A two-dimensional donor in a disc with a magnetic field and a Robin wall: Temple and Lehmann bounds

In effective atomic units, H = ½(−i∇ + A)² − 1/r acts in the 2D continuum region r < 2, with ∂ψ/∂r = −½ψ at r = 2. The vector potential A_φ = 0.25r describes a uniform field B = 0.5. States go as e^(imφ). Enclose E, the lowest level with m = 1. Levels are counted within that sector.

Bounds, including intermediate ones, are rounded outwards (lower ones down, upper ones up). Gaps come from the printed numbers.

If E < ρ ≤ E₂, the second level, then (H − E)(H − ρ) ≥ 0. That gives Temple's E ≥ ⟨H⟩ − variance/(ρ − ⟨H⟩) whenever ⟨H⟩ < ρ. Here ½(m/r + A_φ)² = 0.5/r² + 0.25 + 0.03125r². A polynomial with one node whose local energy Hψ/ψ is proved to exceed 2.89 shows that E₂ does too. Rounding down, take ρ = 2.8.

Put r = 2x and write the radial function as r f(x). On 0 < x < 1,
  Hf = [−x f″ − 3f′ − (4 − 2x − x³)f]/(8x).
The measure is x³ dx, and f needs f′(1) = −2f(1). The first three basis functions are
  f₁ = 3 − 2x,  Hf₁ = −(3/4)/x + 7/4 − ½x + (3/8)x² − (1/4)x³
  f₂ = 4x − 3x²,  Hf₂ = −(3/2)/x + 1 + (5/2)x − (3/4)x² + ½x³ − (3/8)x⁴
  f₃ = 5x² − 4x³,  Hf₃ = −5 + 5x + (13/4)x² − x³ + (5/8)x⁴ − ½x⁵
i, j | ⟨fᵢ, fⱼ⟩ | ⟨fᵢ, Hfⱼ⟩ | ⟨Hfᵢ, Hfⱼ⟩
1, 1 | 31/60 | 47/336 | 4057/53760
1, 2 | 89/210 | 309/2240 | 10277/73920
2, 2 | 61/168 | 17/96 | 6225/19712
1, 3 | 5/14 | 2621/20160 | 643/4032
2, 3 | 53/168 | 20939/110880 | 4533553/11531520
3, 3 | 101/360 | 2683/12320 | 6585577/11531520

Alone, f₁ has ⟨H⟩ = 235/868 ≈ 0.2707 and variance 0.07276. Subtracting 0.07276/2.529 ≈ 0.0288 gives E ≥ 0.2419.
The 2×2 secular equation 360576ε² − 1145088ε + 259271 = 0 has roots 0.24539 and 2.9304 (rounded up), so E ≤ 0.24539. Lehmann's vector, which maximizes the Temple bound, is near
  f = 8f₁ − 3f₂ = 24 − 28x + 9x²,
  Hf = −(3/2)/x + 11 − (23/2)x + (21/4)x² − (7/2)x³ + (9/8)x⁴,
with ⟨H⟩ = 13187/53732 ≈ 0.2454217 and variance 0.002211. Subtracting 0.002211/2.555 ≈ 0.0008654 gives E ≥ 0.244556.
The 3×3 secular equation ε³ − 11.7168ε² + 27.8018ε − 6.12633 ≈ 0 has roots 0.24516, 2.9234 and 8.5484 (rounded up), so E ≤ 0.24516. Lehmann's vector is near
  f = 107f₁ − 53f₂ + 9f₃ = 321 − 426x + 204x² − 36x³,
  Hf = −(3/4)/x + 357/4 − 141x + (873/8)x² − (249/4)x³ + (51/2)x⁴ − (9/2)x⁵,
with ⟨H⟩ ≈ 0.24515857 and variance 5.941e-6. Subtracting 5.941e-6/2.555 ≈ 0.00000233 gives E ≥ 0.24515624.

More polynomials close the gap, which is given relative to Δ = E₂ − E ≈ 2.65:
functions | Ritz upper | Temple with Ritz's vector | Lehmann lower | gap/Δ | seconds
1 | 0.271 | 0.241 | 0.241 | 0.011 | 0.001
2 | 0.24539 | 0.24454 | 0.24455 | 3.2e-4 | 0.002
3 | 0.24515656 | 0.24515586 | 0.24515626 | 1.1e-7 | 0.004
4 | 0.245156496 | 0.245156434 | 0.245156448 | 1.8e-8 | 0.005

The sector's lowest level of H + g/r is concave in g, with slope ⟨1/r⟩. Local-energy bounds put it above 0.3288 at g = 0.1, above 0.1603 at g = −0.1 and below 0.2452 at g = 0. The two chords give 0.836 ≤ ⟨1/r⟩ ≤ 0.849.